The magnetization curve of the spin-(1, ½, ½, 1) Heisenberg dimer–plaquette chain

Each cell n ∈ ℤ has spins aₙ, bₙ, cₙ and dₙ of lengths 1, ½, ½ and 1 (ħ = 1), and

H = H₀ − h Sᶻ_total, with H₀ = Σₙ [aₙ·bₙ + aₙ·cₙ + bₙ·dₙ + cₙ·dₙ + 0.5 bₙ·cₙ + 1.5 dₙ·aₙ₊₁].

Bound M, the ground state's Sᶻ per cell, for h ≥ 0.

Bounds on energies, M and h are rounded outwards (lower ones down, upper ones up). Widths come from the printed bounds.

Let e(h) be the ground-state energy per cell. At h = 1.2, the translates of

K = a₂·b₂ + a₂·c₂ + b₂·d₂ + c₂·d₂ + 0.5 b₂·c₂ + 0.75 d₁·a₂ + 0.75 d₂·a₃ − aᶻ₂ − 0.2 aᶻ₃ − 1.2 bᶻ₂ − 1.2 cᶻ₂ − 0.25 dᶻ₁ − 0.95 dᶻ₂

add up to H. The lowest sectors of K begin at −5.014 for total Sᶻ = −1 (61 states), −5.202 for 0 (70), −5.264 for 1 (61) and −4.820 for 2 (40). So e(1.2) ≥ −5.264.

Below, L ≤ e comes in the same way from clusters of up to nine spins, with optimized weights. These are separate certificates, which are not printed, and L(1.2) = −5.143 improves on the bound from K. A matrix-product state with ⟨H₀⟩ ≤ ε and magnetization m (both rounded safely) gives e ≤ U = ε − hm, rounded up. Reversing all spins shows that M ≥ 0 for h > 0. A ground state at h is a trial state at h′, so (h′ − h)M ≤ U(h) − L(h′), and the best h′ on each side gives the last column. A cluster certificate proves M = 3 for h > 4.733.

h | ε | m | U | L | proved M
0 | −4.8056 | 0 | −4.8056 | −4.869 | within ±0.22
0.4 | −4.8056 | 0 | −4.8056 | −4.895 | 0 to 0.43
0.8 | −4.6308 | 0.3024 | −4.8727 | −4.979 | 0.004 to 0.65
1.2 | −4.3935 | 0.5399 | −5.0413 | −5.143 | 0.18 to 0.87
1.6 | −4.0831 | 0.7621 | −5.3024 | −5.392 | 0.40 to 1.06
2 | −3.6511 | 1 | −5.6511 | −5.737 | 0.64 to 1.25
2.4 | −3.2513 | 1.1769 | −6.0758 | −6.149 | 0.85 to 1.48
2.8 | −2.575 | 1.4366 | −6.5974 | −6.666 | 1.12 to 1.73
3.2 | −1.6915 | 1.7307 | −7.2297 | −7.288 | 1.40 to 1.99
3.6 | −0.7918 | 2 | −7.9918 | −8.022 | 1.75 to 2.10
4 | −0.6174 | 2.0436 | −8.7918 | −8.83 | 1.92 to 2.33
4.4 | 1.0473 | 2.4417 | −9.6961 | −9.721 | 2.16 to 2.70
4.8 | 3.625 | 3 | −10.775 | −10.775 | 3

The trial states stay at m ≈ 0 from h = 0 to 0.4, but with U − L up to 0.0894 there, M is held only loosely. The trial state at h = 0 has, averaged over n, ⟨aₙ·bₙ⟩ = −0.670, ⟨aₙ·cₙ⟩ = −0.670, ⟨bₙ·dₙ⟩ = −0.670, ⟨cₙ·dₙ⟩ = −0.670, ⟨bₙ·cₙ⟩ = 0.250 and ⟨dₙ·aₙ₊₁⟩ = −1.499.

At h = 0.4, the rows 0 and 1.2 give (−4.869 + 4.8056)/0.4 ≤ M ≤ (−4.8056 + 5.143)/0.8. That interval depends on the cluster (a run of sites in the order a₁, b₁, c₁, d₁, a₂, …) as follows.

best of up to three clusters of each length, by the sum of both L | L(0) | L(1.2) | M(0.4) | width, as a part of saturation | time
a₁…a₂ | −5.414 | −5.524 | 0 to 0.90 | 30% | 0.03 s
b₁…c₂ | −5.156 | −5.371 | 0 to 0.71 | 24% | 0.08 s
c₁…a₃ | −4.926 | −5.218 | 0 to 0.52 | 17% | 0.2 s
b₁…a₃ | −4.926 | −5.178 | 0 to 0.47 | 16% | 0.3 s
first table (up to 9 spins) | −4.869 | −5.143 | 0 to 0.43 | 14% | 1 s

The rounded table can't prove an exactly flat plateau, but it limits how wide one can be. A state of magnetization M has ⟨H₀⟩ ≥ L + hM for every row of the first table. To be a ground state it must lie at or below every trial energy, which is possible only between the fields listed here for chosen values of M.

M | ⟨H₀⟩ ≥ | lowest h | highest h
0 | −4.869 | 0 | (−4.6308 + 4.869)/0.3024 ≤ 0.79
1 | −3.737 | (−3.737 + 4.0831)/(1 − 0.7621) ≥ 1.45 | (−2.575 + 3.737)/(1.4366 − 1) ≤ 2.67
2 | −0.822 | (−0.822 + 1.6915)/(2 − 1.7307) ≥ 3.22 | (1.0473 + 0.822)/(2.4417 − 2) ≤ 4.24